The mixture A₂₀B₅ in a one-dimensional trap, with contact forces

20 bosons A of mass 1 and five bosons B of mass 3 move in ℝ, each with p²/2m + ½mx² (ħ = ω = 1). A pair at distance r has V = 0 for AA, V = −0.3δ(r) for AB and V = 0 for BB. E is the ground-state energy.

Bounds, including those on the pairs' levels, are rounded outwards (lower ones down, upper ones up). The gap and percentages come from the printed numbers.

The total mass is 20 + 15 = 35. Post's identity makes H − 1/2 a sum of pair terms ½wp² + ½kr² + V, with k = mm′/35 and w = (m + m′)²/(35mm′). For gδ(r) the lowest level is η√(wk), where 2Γ(¾ − η/2)/Γ(¼ − η/2) = −γ and γ = g/(w³k)^¼.
pair | number | k | w | √(wk) | γ | η | level ≥
AA | 190 | 1/35 | 4/35 | 0.05714 | 0 | 0.5000 | 0.0285
AB | 100 | 3/35 | 16/105 | 0.11429 | −2.273317 | −2.53812 | −0.2901
BB | 10 | 9/35 | 4/35 | 0.1714 | 0 | 0.5000 | 0.0857
So E ≥ 0.5 + 190 × 0.0285 − 100 × 0.2901 + 10 × 0.0857 = −22.2380.

The internal kinetic energy of A₂₀ and B₅ can be reshared, since any normalized mix of pᵢ − P/N, pⱼ − P′/N′ and two species' relative momentum is conjugate to r, with P and P′ their total momenta. A share s from N bosons of total mass M gives like pairs w = 4s/M, and n unlike pairs √w = Σ√(s(N − 1)²/Mn) + √((M + M′)²/35MM′n). A gives 0.064 (was 4/7) to AA and 0.936 (was 3/7) to AB; B gives 0.963 (was 4/7) to AB and 0.037 (was 3/7) to BB (40 ms to optimize).
pair | w, rounded down | √(wk) | γ | η | level ≥
AA | 0.064 × 1/5 ≥ 0.012800 | 0.01912 | 0 | 0.5000 | 0.0095
AB | [√(0.936 × 361/2000) + √(0.963 × 4/375) + √(7/6000)]² ≥ 0.29870 | 0.1600 | −1.3722 | −0.8363 | −0.1339
BB | 0.037 × 4/15 ≥ 0.0098666 | 0.05037 | 0 | 0.5000 | 0.0251
Now E ≥ 0.5 + 190 × 0.0095 − 100 × 0.1339 + 10 × 0.0251 = −10.8340.

From above take exp(−½Σar²), with a = 0.043 for AA, 0.27 for AB and 0.4 for BB. A pair has ⟨r²⟩ = (1/2)R and ⟨δ⟩ = 1/√(πR), where R is its resistance in a network of conductances a. Modes within A have stiffness 20 × 0.043 + 5 × 0.27 = 2.21 and within B have stiffness 20 × 0.27 + 5 × 0.4 = 7.4. Energies are rounded up.
pair | R | (1/4)a(1/m + 1/m′) | (1/4)kR | ⟨V⟩ | all such pairs
AA | 2/2.21 ≈ 0.9050 | 0.0215 | 0.0065 | 0 | 5.3200
AB | (19/20)/2.21 + (4/5)/7.4 + 1/27.00 ≈ 0.5750 | 0.0900 | 0.0124 | −0.2232 | −12.0800
BB | 2/7.4 ≈ 0.2703 | 0.0667 | 0.0174 | 0 | 0.8410
With the centre of mass, E ≤ −5.4190.

So −10.8340 ≤ E ≤ −5.4190. The gap 5.4150 is 24% of the trial state's Σ|⟨V⟩| = 22.3, and resharing closed 68% of Post's. Gaussians of the unrounded widths overshoot the reshared levels by totals of 0.1018 for AA, 5.2967 for AB and 0.0143 for BB, leaving 0.0022 for the trial state's extra kinetic energy and rounding.

Changing only AB gives:
V for AB | A's share to AB | Post | reshared | upper
0.3δ(r) | 0.56 | 19.552 | 19.717 | 25.089
−0.15δ(r) | 0.78 | 0.932 | 2.962 | 4.481
−0.6δ(r) | 0.993 | −111.218 | −55.539 | −34.763